One electron in SiH₂¹⁵⁺, with neighbouring nuclei 1.2 bohr apart

Nuclei of charges 1, 14 and 1 are fixed in that order on a line, 1.2 bohr apart. In atomic units and in the continuum, an electron has h = −∇²/2 − Σ Zₖ/rₖ. Bound its lowest level E.

Final and intermediate bounds are rounded outwards (lower ones down, upper ones up), with their coefficients rounded in the safe direction. Gaps come from the printed bounds.

1. The united atom. With kinetic shares 1/16, 7/8, 1/16, h is an average of atoms of charge 16, so E ≥ −16²/2 = −128.

2. A ball around each nucleus. For any vector field F, −∇² ≥ div F − F². Take F outward, of size Z(1 − x²) with x = r/a, in disjoint balls of radius a, and zero outside. In a ball that leaves the potential −W, with W ≤ Z²(1 − x²)²/2 + 2Zx/a + Σ Zₖ/(dₖ − ax), summed over the other nuclei at distances dₖ. That sum is convex, so it lies below its chord. The resulting quartic is convex for x ≥ 0.6, and below that x² − x⁴/2 ≥ 0.82x². Outside the balls the attraction is harmonic, so it peaks on a surface, where it's below W. Hence E ≥ −max W.
Nuclei 1 and 3, a = 0.24: the chord runs from 14/1.2 + 1/2.4 ≤ 12.09 to 14/0.96 + 1/2.16 ≤ 15.05, so
W ≤ 12.59 + 11.30x − x² + x⁴/2 ≤ max(12.59 + 0.6·11.30 − 0.36·0.82, 23.39) = 23.39.
Nucleus 2, a = 0.96: the chord runs from 2/1.2 ≤ 1.667 to 2/0.24 ≤ 8.334, so
W ≤ 99.667 + 35.84x − 196x² + 98x⁴ ≤ max(99.667 + 35.84²/(4·160.72), 37.507) ≤ 101.67.
So E ≥ −101.67.

3. A trial state. Put e^(−s) at nucleus 2, with s = 14r. Its kinetic energy is (1/2)·14², and its potential is 14·v(s), with v = 1/s − (1/s + 1)e^(−2s).
Charge 14 at the centre: v = 1.
Charge 2 at distance 1.2: s = 16.8 and v ≥ 0.059523.
So E ≤ (1/2)·14² − 14·(14 + 2·0.059523) ≤ −99.66.

Result: −101.67 ≤ E ≤ −99.66. Relative to the trial state's total binding, 99.66, the gaps are 28.4% (united atom) and 2.0% (balls). The nuclei repel by 28/1.2 + 1/2.4 = 23.75, so the total is at least −77.92, above the −98 of separated nuclei.

Second case. Nuclei of charges 1, 14 and 1 are fixed in that order on a line, 1.65 bohr apart.

1. The united atom. As in the last case.

2. A ball around each nucleus.
Nuclei 1 and 3, a = 0.33: the chord runs from 14/1.65 + 1/3.3 ≤ 8.788 to 14/1.32 + 1/2.97 ≤ 10.95, so
W ≤ 9.288 + 8.223x − x² + x⁴/2 ≤ max(9.288 + 0.6·8.223 − 0.36·0.82, 17.011) ≤ 17.02.
Nucleus 2, a = 1.32: the chord runs from 2/1.65 ≤ 1.213 to 2/0.33 ≤ 6.061, so
W ≤ 99.213 + 26.07x − 196x² + 98x⁴ ≤ max(99.213 + 26.07²/(4·160.72), 27.283) ≤ 100.28.
So E ≥ −100.28.

3. A trial state. Put e^(−s) at nucleus 2, with s = 14r. Its kinetic energy is (1/2)·14², and its potential is 14·v(s), with v = 1/s − (1/s + 1)e^(−2s).
Charge 14 at the centre: v = 1.
Charge 2 at distance 1.65: s = 23.1 and v ≥ 0.043290.
So E ≤ (1/2)·14² − 14·(14 + 2·0.043290) ≤ −99.21.

Result: −100.28 ≤ E ≤ −99.21. Relative to the trial state's total binding, 99.21, the gaps are 29.0% (united atom) and 1.1% (balls). The nuclei repel by 28/1.65 + 1/3.3 ≥ 17.27, so the total is at least −83.01, above the −98 of separated nuclei.

Third case. Nuclei of charges 1, 14 and 1 are fixed in that order on a line, 2 bohr apart.

1. The united atom. As in the last case.

2. A ball around each nucleus.
Nuclei 1 and 3, a = 0.4: the chord runs from 14/2 + 1/4 = 7.25 to 14/1.6 + 1/3.6 ≤ 9.028, so
W ≤ 7.75 + 6.778x − x² + x⁴/2 ≤ max(7.75 + 0.6·6.778 − 0.36·0.82, 14.028) ≤ 14.03.
Nucleus 2, a = 1.6: the chord runs from 2/2 = 1 to 2/0.4 = 5, so
W ≤ 99 + 21.5x − 196x² + 98x⁴ ≤ max(99 + 21.5²/(4·160.72), 22.5) ≤ 99.72.
So E ≥ −99.72.

3. A trial state. Put e^(−s) at nucleus 2, with s = 14r. Its kinetic energy is (1/2)·14², and its potential is 14·v(s), with v = 1/s − (1/s + 1)e^(−2s).
Charge 14 at the centre: v = 1.
Charge 2 at distance 2: s = 28 and v ≥ 0.035714.
So E ≤ (1/2)·14² − 14·(14 + 2·0.035714) ≤ −98.99.

Result: −99.72 ≤ E ≤ −98.99. Relative to the trial state's total binding, 98.99, the gaps are 29.3% (united atom) and 0.74% (balls). The nuclei repel by 28/2 + 1/4 = 14.25, so the total is at least −85.47, above the −98 of separated nuclei.